Ground-state bootstrap of a Kerr oscillator with one-photon driving

A bosonic mode a has, with no cut-off on the number of quanta,
  H = a†²a² + 2a†a − 2(a† + a).
Bound its lowest eigenvalue E₀ on both sides.

Bounds, including derived ones, are rounded outwards (lower ones down, upper ones up). Widths come from the printed numbers.

Means are taken in a ground state, averaged over complex conjugation, so they are real. The equation of motion is
  [a, H] = 2a†a² + 2a − 2
For y(m, n) = ⟨a†ᵐaⁿ⟩, stationarity is the recursion
  2(m − n) y(m + 1, n + 1) + (m − n)(m + n + 1) y(m, n) + 2n y(m, n − 1) − 2m y(m − 1, n) = 0
Some of its first cases, as ⟨[O, H]⟩ = 0, are
  O = a: 2⟨a†a²⟩ + 2⟨a⟩ − 2 = 0
  O = a²: 4⟨a†a³⟩ + 6⟨a²⟩ − 4⟨a⟩ = 0
  O = a†a²: 2⟨a†²a³⟩ + 4⟨a†a²⟩ + 2⟨a²⟩ − 4⟨a†a⟩ = 0
  O = a³: 6⟨a†a⁴⟩ + 12⟨a³⟩ − 6⟨a²⟩ = 0
No operator lowers the ground energy, so ⟨O†[H, O]⟩ ≥ 0:
  O = a: −2⟨a†²a²⟩ − 2⟨a†a⟩ + 2⟨a⟩ ≥ 0
  O = a†: 2⟨a†²a²⟩ + 6⟨a†a⟩ − 2⟨a⟩ + 2 ≥ 0
  O = a†a: 2⟨a⟩ ≥ 0
  O = a²: −4⟨a†³a³⟩ − 6⟨a†²a²⟩ + 4⟨a†a²⟩ ≥ 0
  O = a†²: 4⟨a†³a³⟩ + 30⟨a†²a²⟩ − 4⟨a†a²⟩ + 48⟨a†a⟩ − 8⟨a⟩ + 12 ≥ 0

For a short certificate, H equals −1.638 + v†Gv, where the positive pivots of G's Gaussian elimination show that it is a sum of squares:
  v = (a², a†a, a, a†, 1), G = [0.7461, 0, −0.6863, 0, 0.1988; 0, 0.2539, 0.7562, −0.0699, −0.6197; −0.6863, 0.7562, 2.96496, −0.1988, −2.093; 0, −0.0699, −0.1988, 0.02054, 0.1629; 0.1988, −0.6197, −2.093, 0.1629, 1.61746], pivots ≈ 0.75, 0.25, 0.081, 2.1×10⁻⁴, 6.0×10⁻⁴
So E₀ ≥ −1.638.

By themselves, squares O†O with O above degree 2 add nothing, since their leading terms can't cancel. They count in the rows that impose both ⟨O†O⟩ ≥ 0 and ⟨O†[H, O]⟩ ≥ 0. The table has the least and greatest ⟨H⟩ that the constraints allow, for all O up to a degree, from exactly checked semidefinite duals. The width between them is relative to 0.0555, the best upper bound's gain over the best coherent state, whose energy is about −1.5814.

constraints | free moments | lower | upper | width | seconds
squares only | 8 | −1.6368688 | none | — | 0.02
both, degree 2 | 7 | −1.6368688 | −1.6337 | 0.057 | 0.03
both, degree 3 | 10 | −1.6368667564 | −1.6368667559 | 9.0×10⁻⁹ | 0.06

A trial state with 70 oscillator states gives E₀ ≤ −1.6368667563.

With ⟨H⟩ at most the trial state's energy, the constraints bound other means, beside uncertified values.

mean of | certified at degree 3 | an optimum with squares only
a†a | [0.52025, 0.52026] | 0.52
a†²a² | [0.16355, 0.16356] | 0.16
a† + a | [1.42046, 1.42047] | 1.42
a†² + a² | [0.77503, 0.77504] | 0.78

The best coherent state, rounded to a = 0.7, gives E₀ ≤ −1.5799. On the Fock states |0⟩, |1⟩, |2⟩, |3⟩, |4⟩,
  H = [0, −2, 0, 0, 0; −2, 2, −2√2, 0, 0; 0, −2√2, 6, −2√3, 0; 0, 0, −2√3, 12, −4; 0, 0, 0, −4, 20],
and the vector (1, 0.82, 0.35, 0.09, 0.02) gives E₀ ≤ −1.63643. The ratio ⟨a†²a²⟩/⟨a†a⟩² is in [0.6042, 0.6044], so the number distribution is narrower than Poisson's. The variance of a + a† is in [0.7977, 0.7979], below the vacuum's 1.